The minimal polynomial of five Pauli strings on two qubits

Each site has a spin ½ with Pauli matrices X, Y, Z, and a string is a product of these. Without writing a matrix, find the lowest eigenvalue E₀ of
  (a) H = −3Z₁ + 3X₂ + 3Z₂ − 2Y₁X₂ − 3X₁Z₂
  (b) H = 2Z₁ − 2X₂ + Z₂ + Y₁X₂ − 2X₁Z₂
  (c) H = −Z₁ − X₂ − 3Z₂ + Y₁X₂ + 2X₁Z₂
  (d) H = Z₁ − X₂ − Z₂ + Y₁X₂ + X₁Z₂

Bounds are rounded outwards (lower ones down, upper ones up). Percentages come from the rounded numbers as printed, and are rounded up.

(a) In H², only commuting pairs leave cross terms:
  2(−3Z₁)(3X₂) = −18Z₁X₂
  2(−3Z₁)(3Z₂) = −18Z₁Z₂
  2(3X₂)(−2Y₁X₂) = −12Y₁
  2(3Z₂)(−3X₁Z₂) = −18X₁
  2(−2Y₁X₂)(−3X₁Z₂) = −12Z₁Y₂
Multiplying on,
  H² = 40 − 18Z₁X₂ − 18Z₁Z₂ − 12Y₁ − 18X₁ − 12Z₁Y₂
  H³ = −228Z₁ + 198X₂ + 228Z₂ − 152Y₁X₂ − 198X₁Z₂ + 54Y₁Y₂ + 36X₁Y₂ − 36Y₁Z₂ − 54X₁X₂ + 36Y₂
  H⁴ = 2860 − 1440Z₁X₂ − 1440Z₁Z₂ − 960Y₁ − 1440X₁ − 960Z₁Y₂

Try H⁴ = a + bH + cH² + dH³. Four of the coefficients require
  Z₁X₂: −18c = −1440
  Y₁Y₂: 54d = 0
  constant: a + 40c = 2860
  Z₁: −3b − 228d = 0
The only solution is a = −340, b = 0, c = 80, d = 0, and it fits every string. No lower degree works, so the eigenvalues are exactly the roots of x⁴ − 80x² + 340. The largest x² is 40 + 6√35 ≈ 75.4965, so E₀ = −√(40 + 6√35).

For comparison, take the state (unnormalized, with Z = 1 on ↑):
  (2 − i)|↑↑⟩ − 5|↑↓⟩ − i|↓↑⟩ + (2 + i)|↓↓⟩ on sites 1 and 2, with ⟨Z₁⟩ = 2/3, ⟨X₂⟩ = −11/18, ⟨Z₂⟩ = −2/3, ⟨X₁Z₂⟩ = 11/18, ⟨Y₁X₂⟩ = 1/2
This gives ⟨H⟩ = −3·(2/3) + 3·(−11/18) + 3·(−2/3) − 2·(1/2) − 3·(11/18) = −26/3 ≤ −8.6666. So −8.6889 ≤ E₀ ≤ −8.6888, and that state misses at most 0.26% of E₀.

(b) The cross terms are
  2(2Z₁)(−2X₂) = −8Z₁X₂
  2(2Z₁)(Z₂) = 4Z₁Z₂
  2(−2X₂)(Y₁X₂) = −4Y₁
  2(Z₂)(−2X₁Z₂) = −4X₁
  2(Y₁X₂)(−2X₁Z₂) = 4Z₁Y₂
Multiplying on,
  H² = 14 − 8Z₁X₂ + 4Z₁Z₂ − 4Y₁ − 4X₁ + 4Z₁Y₂
  H³ = 48Z₁ − 48X₂ + 30Z₂ + 30Y₁X₂ − 36X₁Z₂ + 16Y₁Y₂ + 4X₁Y₂ − 4Y₁Z₂ + 8X₁X₂ + 8Y₂
  H⁴ = 324 − 224Z₁X₂ + 112Z₁Z₂ − 112Y₁ − 112X₁ + 112Z₁Y₂

Try H⁴ = a + bH + cH² + dH³. Four of the coefficients require
  Z₁X₂: −8c = −224
  Y₁Y₂: 16d = 0
  constant: a + 14c = 324
  Z₁: 2b + 48d = 0
The only solution is a = −68, b = 0, c = 28, d = 0, which fits every string and gives x⁴ − 28x² + 68. The largest x² is 14 + 8√2 ≈ 25.3137, so E₀ = −√(14 + 8√2).

For comparison, take the state:
  i|↑↑⟩ + (−2 + i)|↑↓⟩ + (3 + i)|↓↑⟩ + 5|↓↓⟩ on sites 1 and 2, with ⟨Z₁⟩ = −29/41, ⟨X₂⟩ = 32/41, ⟨Z₂⟩ = −19/41, ⟨X₁Z₂⟩ = 22/41, ⟨Y₁X₂⟩ = −20/41
This gives ⟨H⟩ = 2·(−29/41) − 2·(32/41) − 19/41 − 20/41 − 2·(22/41) = −5. So −5.0313 ≤ E₀ ≤ −5.0312, and that state misses at most 0.63% of E₀.

(c) The cross terms are
  2(−Z₁)(−X₂) = 2Z₁X₂
  2(−Z₁)(−3Z₂) = 6Z₁Z₂
  2(−X₂)(Y₁X₂) = −2Y₁
  2(−3Z₂)(2X₁Z₂) = −12X₁
  2(Y₁X₂)(2X₁Z₂) = −4Z₁Y₂
Multiplying on,
  H² = 16 + 2Z₁X₂ + 6Z₁Z₂ − 2Y₁ − 12X₁ − 4Z₁Y₂
  H³ = −36Z₁ − 20X₂ − 78Z₂ + 26Y₁X₂ + 72X₁Z₂ + 4Y₁Y₂ + 6X₁Y₂ + 6Y₁Z₂ + 12X₁X₂ + 4Y₂
  H⁴ = 460 + 64Z₁X₂ + 192Z₁Z₂ − 64Y₁ − 384X₁ − 128Z₁Y₂

Try H⁴ = a + bH + cH² + dH³. Four of the coefficients require
  Z₁X₂: 2c = 64
  Y₁Y₂: 4d = 0
  constant: a + 16c = 460
  Z₁: −b − 36d = 0
The only solution is a = −52, b = 0, c = 32, d = 0, which fits every string and gives x⁴ − 32x² + 52. The largest x² is 16 + 2√51 ≈ 30.2829, so E₀ = −√(16 + 2√51).

For comparison, take the state:
  7|↑↑⟩ + (1 − i)|↑↓⟩ + (−4 − i)|↓↑⟩ − i|↓↓⟩ on sites 1 and 2, with ⟨Z₁⟩ = 11/23, ⟨X₂⟩ = 16/69, ⟨Z₂⟩ = 21/23, ⟨X₁Z₂⟩ = −58/69, ⟨Y₁X₂⟩ = −8/23
This gives ⟨H⟩ = −11/23 − 16/69 − 3·(21/23) − 8/23 + 2·(−58/69) = −126/23 ≤ −5.4782. So −5.503 ≤ E₀ ≤ −5.5029, and that state misses at most 0.46% of E₀.

(d) The cross terms are
  2(Z₁)(−X₂) = −2Z₁X₂
  2(Z₁)(−Z₂) = −2Z₁Z₂
  2(−X₂)(Y₁X₂) = −2Y₁
  2(−Z₂)(X₁Z₂) = −2X₁
  2(Y₁X₂)(X₁Z₂) = −2Z₁Y₂
Multiplying on,
  H² = 5 − 2Z₁X₂ − 2Z₁Z₂ − 2Y₁ − 2X₁ − 2Z₁Y₂
  H³ = 9Z₁ − 9X₂ − 9Z₂ + 9Y₁X₂ + 9X₁Z₂ − 2Y₁Y₂ − 2X₁Y₂ + 2Y₁Z₂ + 2X₁X₂ − 2Y₂
  H⁴ = 45 − 20Z₁X₂ − 20Z₁Z₂ − 20Y₁ − 20X₁ − 20Z₁Y₂

Try H⁴ = a + bH + cH² + dH³. Four of the coefficients require
  Z₁X₂: −2c = −20
  Y₁Y₂: −2d = 0
  constant: a + 5c = 45
  Z₁: b + 9d = 0
The only solution is a = −5, b = 0, c = 10, d = 0, which fits every string and gives x⁴ − 10x² + 5. The largest x² is 5 + 2√5 ≈ 9.4721, so E₀ = −√(5 + 2√5).

For comparison, take the state:
  (3 − 2i)|↑↑⟩ − 2i|↑↓⟩ − 7|↓↑⟩ + (−3 − 2i)|↓↓⟩ on sites 1 and 2, with ⟨Z₁⟩ = −45/79, ⟨X₂⟩ = 50/79, ⟨Z₂⟩ = 45/79, ⟨X₁Z₂⟩ = −50/79, ⟨Y₁X₂⟩ = −52/79
This gives ⟨H⟩ = −45/79 − 50/79 − 45/79 − 52/79 − 50/79 = −242/79 ≤ −3.0632. So −3.0777 ≤ E₀ ≤ −3.0776, and that state misses at most 0.48% of E₀.